Ranking five arrangements of two electrons on charges 3/2, 1/2 and 3/2 at R = 1.25 bohr

Two electrons (three for doublets and quartets) move in the continuum around fixed charges Z = 3/2, 3/2 and 1/2. In atomic units Ĥ is the sum of h = −∇²/2 − ΣZ/r for each electron and the Coulomb energies among the electrons and among the centres. With R = 1.25, the shapes are:
(a) X(1), X(2) and X(3) lie on a line in that order, with spacing R, with charges (3/2, 1/2, 3/2) (D∞h)
(b) X(1), X(2) and X(3) lie on a line in that order, with spacing R, with charges (3/2, 3/2, 1/2) (C∞v)
(c) X(1) and X(3) are each a distance R from X(2), at an angle of 90°, with charges (3/2, 1/2, 3/2) (C2v, in the yz plane)
(d) X(1) and X(3) are each a distance R from X(2), at an angle of 120°, with charges (3/2, 1/2, 3/2) (C2v, in the yz plane)
(e) X(1), X(2) and X(3) form an equilateral triangle of side R, with charges (3/2, 3/2, 1/2) (C2v, in the yz plane)
How are their lowest singlets, triplets, doublets and quartets ordered?

Bounds are rounded outwards (lower ones down, upper ones up). Widths come from the printed bounds.

Each shape's own Coulomb energy, and certified bounds on its lowest one-electron levels, are:

shape | centres' energy | lower bounds on the levels of h
(a) | 2·(3/4)/1.25 + (9/4)/2.5 = 2.1 | 1σg −2.3158, 1σu −1.9307, 1πu −1.0720
(b) | (3/4)/1.25 + (9/4)/1.25 + (3/4)/2.5 = 2.7 | 1σ −2.8459, 2σ −1.8174, 1π −1.1972
(c) | 2·(3/4)/1.25 + (9/4)/1.768 ≈ 2.473 | 1a₁ −2.6245, 1b₂ −1.9129, 2a₁ −1.2556
(d) | 2·(3/4)/1.25 + (9/4)/2.165 ≈ 2.239 | 1a₁ −2.4361, 1b₂ −1.9333, 2a₁ −1.1623
(e) | 2·(3/4)/1.25 + (9/4)/1.25 = 3 | 1a₁ −2.9857, 1b₂ −1.8158, 2a₁ −1.3757

The electrons' repulsion is positive, so filling those levels gives a lower bound, called bare. Bazley's bound restores part of the repulsion, by the Cauchy–Schwarz inequality 1/r₁₂ ≥ (Q r₁₂ Q)⁻¹ on a set Q of orbital pairs. Correlated Gaussians give the upper bound. If that lies below Bazley's bound ρ on the next level of the same symmetry (or a later one, if several are treated together), their residual, weighted by the inverse kinetic energy, gives a third lower bound (Temple and Lehmann). The lowest singlet has no node and so is totally symmetric, while for other spins the lower bounds are taken over every symmetry and Gaussians are tried in the likeliest. The leading configurations' weights are uncertified. Energies below include the centres' own, unrounded. Each enclosure's width is divided by the difference between the table's highest and lowest upper bounds, and braces group overlapping enclosures.

singlet | lowest found | bare | Bazley | best enclosure | width
(a) | ¹Σg⁺ (1σg)² 89% | −2.532 | −1.902 | [−1.88537825, −1.88537595] | 0.0013%
(b) | ¹Σ⁺ (1σ)² 96% | −2.992 | −2.109 | [−2.0668965, −2.0668856] | 0.0060%
(c) | ¹A₁ (1a₁)² 95% | −2.777 | −2.009 | [−1.97945471, −1.97945083] | 0.0021%
(d) | ¹A₁ (1a₁)² 93% | −2.633 | −1.946 | [−1.92389578, −1.92389223] | 0.0020%
(e) | ¹A₁ (1a₁)² 96% | −2.972 | −2.064 | [−2.02217600, −2.02217267] | 0.0018%

So (b) < (e) < (c) < (d) < (a), with (b) the lowest of these by at least 0.04470960. Of 10 comparisons with the upper bounds, the bare bounds settle 0, Bazley's 10 and the best 10. Without the centres' energy the order is (e) < (b) < (c) < (d) < (a).

triplet | lowest found | bare | Bazley | best enclosure | width
(a) | ³Σu⁺ 1σg 1σu 99% | −2.147 | −1.713 | [−1.70766707, −1.70766570] | 0.00026%
(b) | ³Σ⁺ 1σ 2σ 98% | −1.964 | −1.391 | [−1.3810603, −1.3810278] | 0.0063%
(c) | ³B₂ 1a₁ 1b₂ 99% | −2.065 | −1.538 | [−1.52976501, −1.52975958] | 0.0010%
(d) | ³B₂ 1a₁ 1b₂ 99% | −2.131 | −1.657 | [−1.65035065, −1.65034852] | 0.00041%
(e) | ³B₂ 1a₁ 1b₂ 98% | −1.802 | −1.200 | [−1.18977760, −1.18976842] | 0.0018%

So (a) < (d) < (c) < (b) < (e), with (a) the lowest of these by at least 0.05731505. Of 10 comparisons with the upper bounds, the bare bounds settle 0, Bazley's 10 and the best 10. Without the centres' energy the order is (e) < (b) < (c) < (d) < (a).

doublet | lowest found | bare | Bazley | best enclosure | width
(a) | ²Σu⁺ | −4.463 | −2.751 | [−2.69388, −2.69284] | 0.67%
(b) | ²Σ⁺ | −4.810 | −2.710 | [−2.6592, −2.6417] | 11%
(c) | ²B₂ | −4.690 | −2.726 | [−2.6739, −2.6615] | 8.0%
(d) | ²B₂ | −4.567 | −2.750 | [−2.69705, −2.68915] | 5.1%
(e) | ²B₂ | −4.788 | −2.606 | [−2.54636, −2.53802] | 5.4%

So {(d), (a)} < (c) < (b) < (e). Of 10 comparisons with the upper bounds, the bare bounds settle 0, Bazley's 4 and the best 9. Without the centres' energy the order is (e) < (b) < (c) < (d) < (a).

quartet | lowest found | bare | Bazley | best enclosure | width
(b) | ⁴Σ⁺ | −3.161 | −1.718 | [−1.718, −1.703] | 5.2%
(c) | ⁴B₂ | −3.321 | −1.896 | [−1.896, −1.876] | 6.9%
(e) | ⁴B₂ | −3.178 | −1.604 | [−1.604, −1.585] | 6.5%

No quartet was enclosed for (a) or (d). For the others (c) < (b) < (e), with (c) the lowest of these by at least 0.158. Of 3 comparisons with the upper bounds, the bare bounds settle 0, Bazley's 3 and the best 3. Without the centres' energy the order is (e) < (b) < (c).